Order of two Bloch levels at K in a hexagonal lattice with space group P6₃/m

A particle in the infinite continuum has H = −∇² + V, with

V = 0.1 C₁ + 0.2 C₂ + 0.1 C₃
C₁ = cos x + cos y + cos(x − y)
C₂ = [sin x − sin y − sin(x − y)] sin z
C₃ = [sin(2x − y) − sin(x − 2y) − sin(x + y)] sin z

The coordinates are the phases bᵢ·r of the cell's reciprocal basis, so ∇² = ∂x² + ∂x∂y + ∂y² + 0.25∂z², with energies in units of ħ²b₁²/2m. Reciprocal vectors G = (h, j, l) have integer entries, and |G|² = h² + hj + j² + 0.25l².

At Bloch vectors ±k, with k = (1/3, 1/3, 0), sector A is odd under (x, y, z) → (−x + y, −x, −z + π) and (−x, −y, z + π). Sector B is odd under (−x, −y, −z) and (y, −x + y, z + π). Bound their lowest levels, E_A and E_B, and Δ = E_B − E_A.

Bounds are rounded outwards (lower ones down, upper ones up), and each term in a sum's upper bound is rounded up. Percentages and bounds on Δ come from the printed numbers.

Term by term V ≥ −(0.1×3 + 0.2×3 + 0.1×3) = −1.2, and subdividing the cell proves V ≥ v = −0.67.

Sector A has symmetrized waves of kinetic energy 7/12, 4/3, 19/12, …, of which ten are needed.

function | kinetic energy t | mean square
f₁ = [cos(2x/3 − y/3) + cos(x/3 − 2y/3) + cos(x/3 + y/3)] cos z | 7/12 | 3/4
f₂ = [cos(4x/3 − 2y/3) + cos(2x/3 − 4y/3) + cos(2x/3 + 2y/3)] cos z | 19/12 | 3/4
f₃ = [sin(4x/3 − 2y/3) − sin(2x/3 − 4y/3) − sin(2x/3 + 2y/3)] sin 2z | 7/3 | 3/4
f₄ = [cos(5x/3 − y/3) + cos(4x/3 − 5y/3) + cos(x/3 + 4y/3)] cos z | 31/12 | 3/4
f₅ = [cos(5x/3 − 4y/3) + cos(4x/3 + y/3) + cos(x/3 − 5y/3)] cos z | 31/12 | 3/4
f₆ = [sin(5x/3 − y/3) − sin(4x/3 − 5y/3) − sin(x/3 + 4y/3)] sin 2z | 10/3 | 3/4
f₇ = [sin(5x/3 − 4y/3) − sin(4x/3 + y/3) − sin(x/3 − 5y/3)] sin 2z | 10/3 | 3/4
f₈ = [sin(7x/3 − 2y/3) − sin(5x/3 − 7y/3) − sin(2x/3 + 5y/3)] sin 2z | 16/3 | 3/4
f₉ = [sin(7x/3 − 5y/3) − sin(5x/3 + 2y/3) − sin(2x/3 − 7y/3)] sin 2z | 16/3 | 3/4
f₁₀ = [sin(8x/3 − 4y/3) − sin(4x/3 − 8y/3) − sin(4x/3 + 4y/3)] sin 2z | 19/3 | 3/4

C₁f₁ = f₁ + f₂ + (1/2) f₄ + (1/2) f₅
C₂f₁ = (1/4) f₆ − (1/4) f₇
C₃f₁ = (1/4) f₃ + (1/4) f₆ + (1/4) f₇ + (1/4) f₈ + (1/4) f₉ + (1/4) f₁₀
Vf₁ = 0.1 f₁ + 0.1 f₂ + 0.025 f₃ + 0.05 f₄ + 0.05 f₅ + 0.075 f₆ − 0.025 f₇ + 0.025 f₈ + 0.025 f₉ + 0.025 f₁₀

So f₁ has energy θ = 7/12 + 0.1 = 41/60, and squared couplings (after normalization) w₂ = 0.1² = 0.01, w₃ = 0.025² = 0.000625, w₄ = 0.05² = 0.0025, w₅ = 0.05² = 0.0025, w₆ = 0.075² = 0.005625, w₇ = 0.025² = 0.000625, w₈ = 0.025² = 0.000625, w₉ = 0.025² = 0.000625 and w₁₀ = 0.025² = 0.000625. W = V − v is nonnegative with mean 0.77 in f₁, so Cauchy–Schwarz gives W ≥ |Wf₁⟩⟨Wf₁|/⟨f₁, Wf₁⟩ (Aronszajn). This rank-one term lifts the lowest level of −∇² + v from −13/150 to at least E, for any E between that and the next level, 199/300, at which Σ w/(t + v − E) ≤ 0.77²/(E + 13/150) − 0.77. At E = 0.64 the left side is 0.01/(41/150) + 0.000625/(307/300) + 0.005/(191/150) + 0.00625/(607/300) + 0.00125/(1207/300) + 0.000625/(1507/300) ≤ 0.0366 + 0.0007 + 0.0040 + 0.0031 + 0.0004 + 0.0002 = 0.0450 and the right is at least 0.0459, so E_A ≥ 0.64. V averages 0 in f₂, so f₁ + u f₂ has energy (41/60 + 0.2 u + (19/12) u²)/(1 + u²), and u = −0.11 gives E_A ≤ 0.673.

Sector B starts at t = 1/3, 7/12, 4/3, …, of which ten are needed.

function | t | mean square
g₁ = sin(2x/3 − y/3) − sin(x/3 − 2y/3) − sin(x/3 + y/3) | 1/3 | 3/2
g₂ = sin(4x/3 − 2y/3) − sin(2x/3 − 4y/3) − sin(2x/3 + 2y/3) | 4/3 | 3/2
g₃ = [cos(4x/3 − 2y/3) + cos(2x/3 − 4y/3) + cos(2x/3 + 2y/3)] sin z | 19/12 | 3/4
g₄ = sin(5x/3 − y/3) − sin(4x/3 − 5y/3) − sin(x/3 + 4y/3) | 7/3 | 3/2
g₅ = sin(5x/3 − 4y/3) − sin(4x/3 + y/3) − sin(x/3 − 5y/3) | 7/3 | 3/2
g₆ = [cos(5x/3 − y/3) + cos(4x/3 − 5y/3) + cos(x/3 + 4y/3)] sin z | 31/12 | 3/4
g₇ = [cos(5x/3 − 4y/3) + cos(4x/3 + y/3) + cos(x/3 − 5y/3)] sin z | 31/12 | 3/4
g₈ = [cos(7x/3 − 2y/3) + cos(5x/3 − 7y/3) + cos(2x/3 + 5y/3)] sin z | 55/12 | 3/4
g₉ = [cos(7x/3 − 5y/3) + cos(5x/3 + 2y/3) + cos(2x/3 − 7y/3)] sin z | 55/12 | 3/4
g₁₀ = [cos(8x/3 − 4y/3) + cos(4x/3 − 8y/3) + cos(4x/3 + 4y/3)] sin z | 67/12 | 3/4

C₁g₁ = g₁ − g₂ + (1/2) g₄ + (1/2) g₅
C₂g₁ = −(1/2) g₆ + (1/2) g₇
C₃g₁ = (1/2) g₃ − (1/2) g₆ − (1/2) g₇ + (1/2) g₈ + (1/2) g₉ − (1/2) g₁₀
Vg₁ = 0.1 g₁ − 0.1 g₂ + 0.05 g₃ + 0.05 g₄ + 0.05 g₅ − 0.15 g₆ + 0.05 g₇ + 0.05 g₈ + 0.05 g₉ − 0.05 g₁₀

Here θ = 1/3 + 0.1 = 13/30, and w₂ = 0.1² = 0.01, w₃ = 0.05²/2 = 0.00125, w₄ = 0.05² = 0.0025, w₅ = 0.05² = 0.0025, w₆ = 0.15²/2 = 0.01125, w₇ = 0.05²/2 = 0.00125, w₈ = 0.05²/2 = 0.00125, w₉ = 0.05²/2 = 0.00125 and w₁₀ = 0.05²/2 = 0.00125. Now W has mean 0.77, and E = −0.09 lies between −101/300 and −13/150. The sum is 0.01/(113/150) + 0.00125/(301/300) + 0.005/(263/150) + 0.0125/(601/300) + 0.0025/(1201/300) + 0.00125/(1501/300) ≤ 0.014 + 0.002 + 0.003 + 0.007 + 0.001 + 0.001 = 0.028, against 0.77²/(37/150) − 0.77 ≥ 1.633, so E_B ≥ −0.09. V averages 0 in g₂, so g₁ + u g₂ has energy (13/30 − 0.2 u + (4/3) u²)/(1 + u²), and u = 0.11 gives E_B ≤ 0.43.

So far −0.763 ≤ Δ ≤ −0.21, which already puts B lower. Now let P project on a sector's n functions of least kinetic energy, listed above or not. Ritz's upper bound ignores the rest. Schur's lower bound keeps the couplings to them, but lowers V to −0.67 among them. Aronszajn's lowers W = V + 0.67 ≥ 0 to WP(PWP)⁻¹PW, and also bounds the second level, which Temple's inequality needs.

sector | n | Ritz (upper) | Schur | Aronszajn | Temple | (upper − best lower)/splitting | time
A | 1 | 0.684 | 0.638 | 0.641 | no bound | 17% | 4 ms
A | 3 | 0.6724 | 0.6643 | 0.6644 | 0.6523 | 3.1% | 4 ms
A | 7 | 0.6700 | 0.6654 | 0.6655 | 0.6564 | 1.8% | 5 ms
A | 18 | 0.66663 | 0.66649 | 0.66649 | 0.66575 | 0.055% | 7 ms
A | 41 | 0.66651238 | 0.66651139 | 0.66651139 | 0.66649962 | 0.00039% | 11 ms
B | 1 | 0.44 | −0.09 | −0.09 | no bound | 207% | 5 ms
B | 4 | 0.423 | 0.405 | 0.406 | 0.305 | 6.6% | 4 ms
B | 11 | 0.4117 | 0.4105 | 0.4105 | 0.3943 | 0.47% | 6 ms
B | 25 | 0.41100 | 0.41072 | 0.41072 | 0.40581 | 0.11% | 8 ms
B | 62 | 0.41075958 | 0.41075879 | 0.41075880 | 0.41072655 | 0.00030% | 19 ms

Hence −0.25575358 ≤ Δ ≤ −0.25575181, and B is lower. Among all the levels at this k (uncertified), E_A is band 9 and E_B is band 3.

First-order perturbation theory gives Δ = −0.25. Second order gives 41/60 − 0.01/1 − 0.000625/1.75 − 0.005/2 − 0.00625/2.75 − 0.00125/4.75 − 0.000625/5.75 ≈ 0.66783 for A, which is provably too high, by about 0.52% of |Δ|. For B it gives 13/30 − 0.01/1 − 0.00125/1.25 − 0.005/2 − 0.0125/2.25 − 0.0025/4.25 − 0.00125/5.25 ≈ 0.41345, which is provably too high, by about 1.1% of |Δ|.

Against E_A ≈ 0.66651, at n = 7 the Ritz value, 0.66995, is 0.00344 too high and the Schur bound, 0.66549, is 0.00102 too low. The omitted part of the state has mean kinetic energy 3.5 and mean potential −0.05 (uncertified), where the bound assumes −0.67. Giving every omitted function the least of their kinetic energies, 10/3, makes the Schur bound 0.66497, which multiplies its error by 1.5. Using the floor −1.2 instead makes the Schur bound 0.66398, which multiplies its error by 2.5.